Bounds on the spin states of a ligand-centred triangle of three spin-1/2 ions

The cluster has five orbitals and seven electrons, with model parameters in eV:
- ions A, B and C: orbital d₁ at ε = 0; U = 4
- ligand L: orbitals x and y at ε = 0; no interaction
Each atom has Σ εᵢnᵢ + U Σ nᵢ↑nᵢ↓. The hopping −t Σσ (c†ᵢσ cⱼσ + h.c.) has t = 0.6 for A(d₁)–L(x); t = −0.3 for B(d₁)–L(x) and C(d₁)–L(x); t = 0.52 for B(d₁)–L(y); t = −0.52 for C(d₁)–L(y).

E(S) is this finite model's lowest energy with total spin S. Which spin is lowest, and how much of the Hilbert space does a proof need?

Bounds are rounded outwards (lower ones down, upper ones up, after a tiny safety margin that can shift even round values). Differences and percentages come from the printed numbers.

Write n(s) for an atom with n electrons and spin s. The atomic multiplets used below are
- A, B and C: 0(0) at 0; 1(1/2) at 0; 2(0) at 4
- L: 0 for any filling

Sort the states of spin S into classes by the multiplet on each atom, merging classes that differ by a symmetry of the bond pattern. If a state's parts have lengths xₖ, then ⟨H⟩ ≥ Σ fₖxₖ² − 2Σ τₖₗxₖxₗ, where fₖ is class k's atomic energy and τₖₗ, for l < k, is the norm of the hopping between two classes. So this comparison matrix's lowest eigenvalue bounds E(S) from below. The matrix has seven classes for S = 1/2 and three classes for S = 3/2.

class | A B C L | f | τ to earlier rows, S = 1/2 | τ to earlier rows, S = 3/2 | x² at the bound, S = 1/2 | true weight
1 | 1(1/2) 1(1/2) 1(1/2) 4(0) | 0 | – | – | 0.925 | 0.936
2 | 2(0) 1(1/2) 0(0) 4(0) | 4 | – | no such state | 0.004 | 0.0007
3 | 2(0) 1(1/2) 1(1/2) 3(1/2) | 4 | 1.04 to 1, 0.949 to 2 | 1.04 to 1 | 0.069 | 0.062
4 | 2(0) 2(0) 0(0) 3(1/2) | 8 | 0.735 to 2 | no such state | 0.0001 | 0.00002
5 | 2(0) 2(0) 1(1/2) 2(0) | 8 | 1.14 to 3, 0.600 to 4 | no such state | 0.001 | 0.0009
6 | 2(0) 2(0) 1(1/2) 2(1) | 8 | 0.900 to 3, 0.735 to 4 | 1.04 to 3 | 0.0009 | 0.0005
7 | 2(0) 2(0) 2(0) 1(1/2) | 12 | 0.900 to 5, 0.901 to 6 | no such state | 0.00003 | 0.00001

With their entries unrounded, the matrices' lowest eigenvalues are at least −0.2844 and −0.2617. Next, keep all states below a cut in f. Alone they give an upper bound. Keeping their coupling to the rest, whose own block is replaced by floors from its comparison matrix, gives a lower bound. For S = 1/2 the cuts keep 2, 20 and 38 of 40 states. The last row is a verified diagonalization, and the others took 0.06 s in all.

method | E(1/2) | E(3/2)
classes by charge alone | ≥ −0.2814 | ≥ −0.2617
classes by multiplet | ≥ −0.2844 | ≥ −0.2617
cut at 1 eV | [−0.285, 0.001] | [−0.262, 0.001]
cut at 6 eV | [−0.2690, −0.2565] | [−0.2617, −0.2540]
cut at 10 eV | [−0.2675, −0.2672] | [−0.2617, −0.2616]
all states | [−0.26743, −0.26742] | [−0.26165, −0.26164]

For S = 1/2 the multiplet bound misses the last row's upper end by 0.01698 eV, or 6.3% of |E(1/2)|, which measures the gain from hopping. Making the true state's couplings between classes all negative changes nothing, so the slack comes from its parts not attaining the norms and floors. Finer classes needn't help: for S = 1/2, splitting the charge classes by multiplet lowers the bound. The ground state is a doublet, and the quartet is 5.77 to 5.79 meV higher. Given its upper bound, the rows down to classes by charge alone already exclude the other spin shown.

With every hopping scaled, the bound by multiplet and a numerical eigenvector give these brackets.

factor | E(1/2) | E(3/2) | width/|E(1/2)|
0.25 | [−0.01695, −0.01687] | [−0.01686, −0.01685] | 0.47%
0.5 | [−0.0685, −0.0673] | [−0.06699, −0.06698] | 1.8%
1.5 | [−0.674, −0.595] | [−0.56767, −0.56766] | 13%
2 | [−1.255, −1.044] | [−0.96452, −0.96451] | 20%